Anisotropic chiral two-photon Rabi model with a Stark term and a Kerr term: lowest level of a sector

A doublet (σz = ±1, σ₊ = σ₋† = |↑⟩⟨↓|) couples to untruncated oscillators a and b. In units of a's quantum,
H = a†a + b†b + 0.5σz − 0.5σz a†a + 0.5a†²a² + 0.6(a²σ₊ + a†²σ₋) + 0.2(b†²σ₊ + b²σ₋).
Enclose the lowest energy E among the states that H connects to |1,0,↓⟩ (one quantum in a, none in b).

Bounds are rounded outwards (lower ones down, upper ones up). Gaps, misses and percentage errors come from the printed numbers.

a²σ₊ annihilates |1,0,↓⟩, and b†²σ₊ and a†²σ₋ alternately generate |1,0,↓⟩, |1,2,↑⟩, |3,2,↓⟩, |3,4,↑⟩, |5,4,↓⟩, …. In this chain d(n) = ⟨n|H|n⟩ and β(n) = ⟨n−1|H|n⟩², counting sites from 0.
|2j+1,2j,↓⟩: d(2j) = (2j+1) + 2j − 0.5 + 0.5(2j+1) + 0.5(2j+1)(2j) = 2j² + 6j + 1, β(2j) = 0.36(2j+1)(2j).
|2j+1,2j+2,↑⟩: d(2j+1) = (2j+1) + (2j+2) + 0.5 − 0.5(2j+1) + 0.5(2j+1)(2j) = 2j² + 4j + 3, β(2j+1) = 0.04(2j+2)(2j+1).
Thus d = 1, 3, 9, 9, 21, 19, 37, 33, … and β = 0, 0.08, 2.16, 0.48, 7.2, 1.2, 15.12, 2.24, ….

For any weight q > 0, a link can lower the energy by at most qψ(n)² + (β/q)ψ(n−1)², by a completed square. So H ≥ diag R, with R(n) = d(n) − q(n) − β(n+1)/q(n+1) and q(0) = 0. The weights q(2j) = 2(2j+1) and q(2j+1) = 0.8(2j+2) give, for n ≥ 1,
R(2j) = 2j² + 6j + 1 − 2(2j+1) − 0.05(2j+1) = 2j² + 1.9j − 1.05,
R(2j+1) = 2j² + 4j + 3 − 0.8(2j+2) − 0.18(2j+2) = 2j² + 2.04j + 1.04.
So R = 0.95, 1.04, 2.85, 5.08, 10.75, … and E ≥ R(0) = 0.95.

Now keep sites 0 to 3 exact. For the tail, q(2j) = 2.5(2j+1) and q(2j+1) = 1.6(2j+2) give, for n ≥ 1,
R(2j) = 2j² + 6j + 1 − 2.5(2j+1) − 0.025(2j+1) = 2j² + 0.95j − 1.525,
R(2j+1) = 2j² + 4j + 3 − 1.6(2j+2) − 0.144(2j+2) = 2j² + 0.512j − 0.488.
Beyond site 3, R(n) ≥ R(4) = 8.375 ≥ x = 0.9548, so there the pivots of H − x, eliminated inwards by p(n) = d(n) − x − β(n+1)/p(n+1), are at least q(n). From q(4) = 12.5, rounding down:
p(3): 8.0452 − 7.2/12.5 → 7.4692
p(2): 8.0452 − 0.48/7.4692 → 7.9809
p(1): 2.0452 − 2.16/7.9809 → 1.7745
p(0): 0.0452 − 0.08/1.7745 → 0.0001
All are positive, so E ≥ 0.9548. The state ψ = (100, −16, 3) has Σψ² = 10265 and Σdψ² = 10000 + 768 + 81 = 10849, and the links subtract 2(1600√0.08 + 48√2.16) ≥ 1046.1, so ⟨H⟩ ≤ (10849 − 1046.1)/10265 ≤ 0.955.

The coupling lowers the level by S = d(0) − E ≈ 0.0451. Each row is a separate certificate, whose pivots keep more digits than the worked ones.
last site kept | lower (pivots) | upper (chain cut there) | gap/S | time
1 | 0.9544 | 0.9608 | 0.14 | 4 ms
2 | 0.954906 | 0.954969 | 0.0014 | 3 ms
3 | 0.9549152 | 0.9549192 | 8.9e-5 | 5 ms
4 | 0.954916754 | 0.954916771 | 3.8e-7 | 3 ms

The bound 0.95 misses by 11% of S, of which 78% is ⟨R⟩ − R(0) and 22% the dropped squares. Uncertified, ⟨a†a⟩ ≈ 1.00, ⟨b†b⟩ ≈ 0.0512 and ⟨σz⟩ ≈ −0.950.

Second-order perturbation theory about site 0 gives 1 − 0.08/2 ≈ 0.9600, which is too high by 11% of S. Fourth order adds (0.08/2²)(0.08/2 − 2.16/8) ≈ −0.0046, and the sum, 0.9554, is too high by 1.1% of S.

With the couplings scaled by λ, new round weights, and the miss and S taken from each row's upper bound:
λ | bound from the least R | E | its miss/S
0.25 | 0.996875 | [0.997481, 0.997482] | 24%
0.5 | 0.98750 | [0.98970, 0.98971] | 21%
1.5 | 0.8560 | [0.8807, 0.8808] | 21%
2 | 0.6800 | [0.7305, 0.7306] | 19%
3 | −0.660 | [−0.037, −0.036] | 60%